Casimir bounds for spins 5/2 on a polyhedron of 8 triangles and 2 quadrilaterals

All 8 sites have spin s = 5/2. H = Σ J Sᵢ·Sⱼ over 16 bonds:
J = 1 on 1–2, 1–4, 1–7, 2–3, 2–4, 2–8, 3–4, 3–6, 4–5, 4–6, 4–7, 5–6, 5–7, 6–7, 6–8, 7–8
Bound E₀, the lowest of its 1,679,616 energies, by splitting H into solvable pieces.

Bounds are rounded outwards (lower ones down, upper ones up). Gaps, the slack and its shares come from the printed numbers.

If H is a sum of pieces, E₀ is at least the sum of their lowest eigenvalues. S(A) sums the spins on the sites A, so S(A)² = Σ s(s+1) + 2Σ Sᵢ·Sⱼ. Two such spins of sizes a and b, coupled to c (written a ⊗ b → c), have S(A)·S(B) = [c(c+1) − a(a+1) − b(b+1)]/2. Images are under (1 3)(6 7).

Minimizing each bond, E₀ ≥ −16×(5/2)×(5/2 + 1) = −140. That would need S₄·S(1,2,3,5,6,7) = −6×8.75 = −52.5, below its minimum −40.

A star is a site with some of its neighbours. A linear program shares the couplings among stars:
  0.5 S₆·S(3,4,5,7,8) ≥ −0.5×(5/2)×(25/2 + 1) = −16.875; likewise S₇·S(1,4,5,6,8)
  S₂·S(1,3,4,8) ≥ −(5/2)×(10 + 1) = −27.5
  0.5 S₆·S(3,4,5,8) ≥ −0.5×(5/2)×(10 + 1) = −13.75; likewise S₇·S(1,4,5,8)
  S₄·S(1,3,5) ≥ −(5/2)×(15/2 + 1) = −21.25
Pairs in several pieces get their full J: 2×0.5 = 1 on 1–7, 4–6, 5–6, 6–7, 6–8 (and pairs equivalent by symmetry). So E₀ ≥ −2×16.875 − 27.5 − 2×13.75 − 21.25 = −110. No weights do better: ⟨Sᵢ·Sⱼ⟩ = −6.25 on 1–2, 1–4, 2–3, 2–4, 3–4, 4–6, 4–7, 5–6, 5–7, 6–7, 6–8, 7–8; −8.75 on 1–7, 2–8, 3–6, 4–5 obeys all such inequalities at this energy. But it makes S(4,5,6,7)² = 35 + 2×(−8.75 − 5×6.25) = −45, below its minimum 0.

Adding triangles and tetrahedra:
  0.25 S(1,2,4)² ≥ 0.25×(1/2)×(3/2) = 0.1875; likewise S(2,3,4)²
  0.25 S(1,4,7)² ≥ 0.25×(1/2)×(3/2) = 0.1875; likewise S(3,4,6)²
  0.5 S₂·S(1,8) ≥ −0.5×(5/2)×(5 + 1) = −7.5; likewise S₂·S(3,8)
  0.25 S(4,5,6)² ≥ 0.25×(1/2)×(3/2) = 0.1875; likewise S(4,5,7)²
  0.5 S₆·S(3,5) ≥ −0.5×(5/2)×(5 + 1) = −7.5; likewise S₇·S(1,5)
  0.5 S(6,7,8)² ≥ 0.5×(1/2)×(3/2) = 0.375
Pairs in several pieces get their full J: 2×0.5 = 1 on 1–2, 1–4, 1–7, 2–4, 2–8, 4–5, 4–6, 5–6 (and pairs equivalent by symmetry). Subtract the squares' s(s+1) terms, 6×8.75 = 52.5. So E₀ ≥ 2×0.1875 + 2×0.1875 − 2×7.5 + 2×0.1875 − 2×7.5 + 0.375 − 52.5 = −81. Bicliques such as S(2,6)·S(3,4,8) gain nothing.

S(A)², S(B)² and S(A)·S(B) commute, so mixed pieces are solvable too, bonded or not:
  S₁·S(2,4,7) + 0.25 S(2,4,7)² is least at 5/2 ⊗ 9/2 → 2: (−13.75) + 0.25×24.75 = −7.5625 [2 images]
  S₅·S(4,6,7) + 0.25 S(4,6,7)² is least at 5/2 ⊗ 9/2 → 2: (−13.75) + 0.25×24.75 = −7.5625
  S₈·S(2,6,7) + 0.1 S(2,6,7)² is least at 5/2 ⊗ 15/2 → 5: (−21.25) + 0.1×63.75 = −14.875
  −0.7 S₂·S(6,7) + 0.15 S(6,7)² is least at 5/2 ⊗ 5 → 15/2: −0.7×12.5 + 0.15×30 = −4.25
Pairs in several pieces get their full J: 2×0.5 = 1 on 2–4, 4–6; 0.5 + 0.2 − 0.7 = 0 on 2–6; 0.5 + 0.3 + 0.2 = 1 on 6–7 (and pairs equivalent by symmetry). Subtract the squares' s(s+1) terms, 2.85×8.75 = 24.9375. So E₀ ≥ −2×7.5625 − 7.5625 − 14.875 − 4.25 − 24.9375 = −66.75.

Any state's mean energy bounds E₀ from above. A collinear state with 2, 6, 7 down frustrates 1–4, 3–4, 4–5, 6–7 and gives −12×6.25 + 4×6.25 = −50. In a coupled state Sᵢ acts as gᵢS(A) (projection theorem), with g = 1 at first. Joining A to B adds the energy K times the product S(A)·S(B), where K = Σ J gᵢgⱼ over the bonds between them:
  Align S(1,3,5) to 15/2: g = 1/3.
  Align S(2,6,7) to 15/2: g = 1/3, inner bonds 1×6.25 = 6.25.
  S(2,6,7) with S₈, 15/2 ⊗ 5/2 → 5: product (30 − 63.75 − 8.75)/2 = −21.25, K = 3×1×(1/3) = 1, energy −21.25; g scales by (63.75 − 21.25)/30 = 17/12 and −5/12.
  S(2,6,7,8) with S₄, 5 ⊗ 5/2 → 11/2: product (35.75 − 30 − 8.75)/2 = −1.5, K = 3×1×(17/36) = 17/12, energy −2.125; g scales by (30 − 1.5)/35.75 = 114/143 and 29/143.
  S(1,3,5) with S(2,4,6,7,8), 15/2 ⊗ 11/2 → 2: product (6 − 63.75 − 35.75)/2 = −46.75, K = 6×1×(1/3)×(323/858) + 3×1×(29/143)×(1/3) = 410/429, energy −3485/78.
So E₀ ≤ 6.25 − 21.25 − 2.125 − 3485/78 < −61.804, with S = 2.

method | certified E₀ | relative gap to −63.464
16 bonds | ≥ −140.000 | 121%
+ 136 stars | ≥ −110.000 | 73%
+ 10 triangles and tetrahedra | ≥ −81.000 | 28%
+ 22 bicliques | ≥ −81.000 | 28%
5 pieces as above | ≥ −66.750 | 5.2%
best mixed pieces found (0.1 s) | ≥ −64.686 | 1.9%
SDP, ⟨O†O⟩ ≥ 0 for O linear in the spins (18 moments, <0.1 s) | ≥ −76.563 | 21%
SDP, O quadratic (244 moments, <0.1 s) | ≥ −63.800 | 0.53%
collinear | ≤ −50.000 | 21%
coupled | ≤ −61.804 | 2.6%
matrix-product state (80 multiplets kept, S = 2, 1 s) | ≤ −63.464 | 0

Uncertified ⟨Sᵢ·Sⱼ⟩, averaged over images, in the matrix-product state (coupled state in brackets): −6.05 (−5.87) on 1–2, −2.95 (−3.16) on 1–4, −6.43 (−5.87) on 1–7, −0.92 (−0.71) on 2–4, −6.94 (−7.08) on 2–8, −3.16 (−3.16) on 4–5, −0.79 (−0.71) on 4–6, −6.02 (−5.87) on 5–6, 5.66 (6.25) on 6–7, −6.81 (−7.08) on 6–8. The last split's slack, −63.464 + 66.75 = 3.286, divides among its pieces by how far their means in that state (from unrounded correlations) exceed their minima:
piece | mean | minimum | share with images
S₁·S(2,4,7) + 0.25 S(2,4,7)² | −6.74 | −7.5625 | 50%
S₅·S(4,6,7) + 0.25 S(4,6,7)² | −6.60 | −7.5625 | 29%
S₈·S(2,6,7) + 0.1 S(2,6,7)² | −14.42 | −14.875 | 14%
−0.7 S₂·S(6,7) + 0.15 S(6,7)² | −4.02 | −4.25 | 7%